A particle in a polyomino of 22 squares

· · A B · ·
· C D E · ·
F G H I J K
L M N O P ·
Q R S T U ·
· · · · V ·

A to V are unit squares. Bound the lowest eigenvalue λ of the continuum −∇² in the lettered region, with ψ = 0 on its walls. How much does λ rise when one square is removed?

Bounds, including those on each rise, are rounded outwards (lower ones down, upper ones up). Gaps and rises come from the printed bounds.

Enlarging the region lowers λ, so the enclosing 6×6 box gives λ ≥ π²(1/36 + 1/36) ≥ 0.5483. Rounding it into a disc of the same area 22 also lowers it (Faber–Krahn), so λ ≥ 2.4048²π/22 ≥ 0.8258. Along a wall-to-wall chord of length ℓ, the kinetic energy is at least π²/ℓ² per unit probability. Summed over the axis-parallel chords through a point, 1/ℓ² is 1/36 + 1/25 = 61/900 in H and I; 1/25 + 1/25 = 2/25 in N, O, S and T; 1/36 + 1/16 = 13/144 in G and J; 1/25 + 1/16 = 41/400 in M, P, R and U; 1/36 + 1/9 = 5/36 in F; 1/25 + 1/9 = 34/225 in D, E, L and Q; and no less in A, B, C, K and V. So λ ≥ 61π²/900 ≥ 0.6689.

The inscribed 5×3 rectangle FGHIJLMNOPQRSTU gives λ ≤ 34π²/225 ≤ 1.492. A better trial state mixes the normalized ground states of three rectangles, each extended by zero: u₁ on FGHIJLMNOPQRSTU (5×3, level 1.492), u₂ on CDEGHIMNORST (3×4, level 1.714) and u₃ on ABDEHINOST (2×5, level 2.863). Where they overlap, (∫uᵢuⱼ, ∫∇uᵢ·∇uⱼ) is (0.807, 0.817) for u₁u₂; (0.540, 0.427) for u₁u₃; (0.753, 1.13) for u₂u₃. These are rounded to the safe side, and ψ = 10u₁ + 6u₂ + u₃ has ∫ψ² ≥ 253.676 and ∫|∇ψ|² ≤ 333.907, so λ ≤ 1.317.

Hersch's method gives each shared edge its own number p, and adds p∫ψ² over that edge to the energy on one side and −p∫ψ² on the other, which changes nothing in total. Each square then separates into intervals with these Robin coefficients at their ends (∞ at walls), and λ is at least the lowest square's level. The table gives each interval's two coefficients and its ground state, with rounded constants and coordinates measured within the square, and adds up the exact levels, each rounded down.

square | x ends: ground state | y ends: ground state | level ≥
A | (∞, 0.55): sin(1.86x) | (−1.69, ∞): sinh(1.54(1−y)) | 3.454 − 2.378 = 1.076
B | (−0.55, ∞): sin(1.11(1−x)) | (−1.06, ∞): sinh(0.427(1−y)) | 1.234 − 0.183 = 1.051
C | (∞, −0.69): sin(0.935x) | (−0.94, ∞): sin(0.422(1−y)) | 0.874 + 0.177 = 1.051
D | (0.69, 0.35): cos(0.967x − 0.62) | (−0.57, 1.69): sin(0.337(1−y) + 0.20) | 0.935 + 0.113 = 1.048
E | (−0.35, ∞): sin(1.31(1−x)) | (−0.86, 1.06): sinh(0.818(1−y) + 1.0) | 1.715 − 0.669 = 1.046
F | (∞, −1.37): sinh(1.09x) | (−0.11, ∞): sin(1.50(1−y)) | −1.196 + 2.242 = 1.046
G | (1.37, −0.33): sin(0.658x + 0.45) | (−0.07, 0.94): cos(0.786y + 0.089) | 0.433 + 0.617 = 1.050
H | (0.33, 0.28): cos(0.761x − 0.41) | (−0.01, 0.57): cos(0.682y + 0.015) | 0.579 + 0.464 = 1.043
I | (−0.28, 1.3): sin(0.697(1−x) + 0.49) | (−0.08, 0.86): cos(0.748y + 0.11) | 0.485 + 0.559 = 1.044
J | (−1.3, 2.98): sinh(1.20(1−x) + 0.43) | (0.02, ∞): sin(1.58(1−y)) | −1.451 + 2.507 = 1.056
K | (−2.98, ∞): sinh(2.96(1−x)) | (∞, ∞): sin(πy) | −8.787 + 9.869 = 1.082
L | (∞, −0.89): sin(0.568x) | (0.75, 0.11): cos(0.851y − 0.72) | 0.322 + 0.724 = 1.046
M | (0.89, −0.24): cos(0.598x − 0.98) | (0.77, 0.07): cos(0.831y − 0.75) | 0.357 + 0.690 = 1.047
N | (0.24, 0.21): cos(0.658x − 0.35) | (0.76, 0.01): cos(0.783y − 0.77) | 0.433 + 0.613 = 1.046
O | (−0.21, 0.82): cos(0.602x + 0.34) | (0.74, 0.08): cos(0.827y − 0.73) | 0.362 + 0.683 = 1.045
P | (−0.82, ∞): sin(0.722(1−x)) | (0.7, −0.02): cos(0.734y − 0.76) | 0.520 + 0.539 = 1.059
Q | (∞, −0.88): sin(0.593x) | (∞, −0.75): sin(0.845y) | 0.351 + 0.713 = 1.064
R | (0.88, −0.21): cos(0.628x − 0.95) | (∞, −0.77): sin(0.812y) | 0.394 + 0.659 = 1.053
S | (0.21, 0.18): cos(0.614x − 0.33) | (∞, −0.76): sin(0.828y) | 0.377 + 0.686 = 1.063
T | (−0.18, 0.66): cos(0.557x + 0.31) | (∞, −0.74): sin(0.861y) | 0.310 + 0.740 = 1.050
U | (−0.66, ∞): sin(0.976(1−x)) | (2.98, −0.7): sin(0.331y + 0.11) | 0.953 + 0.109 = 1.062
V | (∞, ∞): sin(πx) | (∞, −2.98): sinh(2.96y) | 9.869 − 8.787 = 1.082

Hence λ ≥ 1.043, set by H. Subdividing tightens this. Each row below uses the optimal p on its grid for the lower bound, and Rayleigh–Ritz with piecewise biquadratic functions for the upper one. Graded parts grow as 1:3:5:… from both ends.

parts per side | numbers p | functions | lower | upper | gap/upper | time
1 | 32 | 65 | 1.048 | 1.107 | 5.3% | 6 ms
2 equal | 152 | 305 | 1.071 | 1.101 | 2.7% | 20 ms
4 equal | 656 | 1313 | 1.084 | 1.099 | 1.4% | 40 ms
8 equal | 2720 | 5441 | 1.0913 | 1.0974 | 0.56% | 0.3 s
8 graded | 2720 | 5441 | 1.0936 | 1.0969 | 0.30% | 0.2 s
16 graded | 11072 | 22145 | 1.09584 | 1.09675 | 0.083% | 1.6 s

The certificate's 1.043 closes 80% of the gap between Faber–Krahn's 0.8258 and the upper bound 1.09675.

Removing a square can only raise λ. The same method encloses the new level, here for seven of the squares, favouring the well-occupied ones, beside the (uncertified) probability that each held before. Rises are measured from [1.09584, 1.09675].

removed | probability | lower | upper | rise
G | 8.6% | 1.658 | 1.663 | 51% to 52%
H | 17% | 2.269 | 2.275 | 106% to 108%
M | 11% | 1.660 | 1.666 | 51% to 53%
N | 17% | 2.384 | 2.394 | 117% to 119%
O | 11% | 1.706 | 1.712 | 55% to 57%
R | 2.6% | 1.323 | 1.328 | 20% to 22%
S | 4.1% | 1.474 | 1.479 | 34% to 35%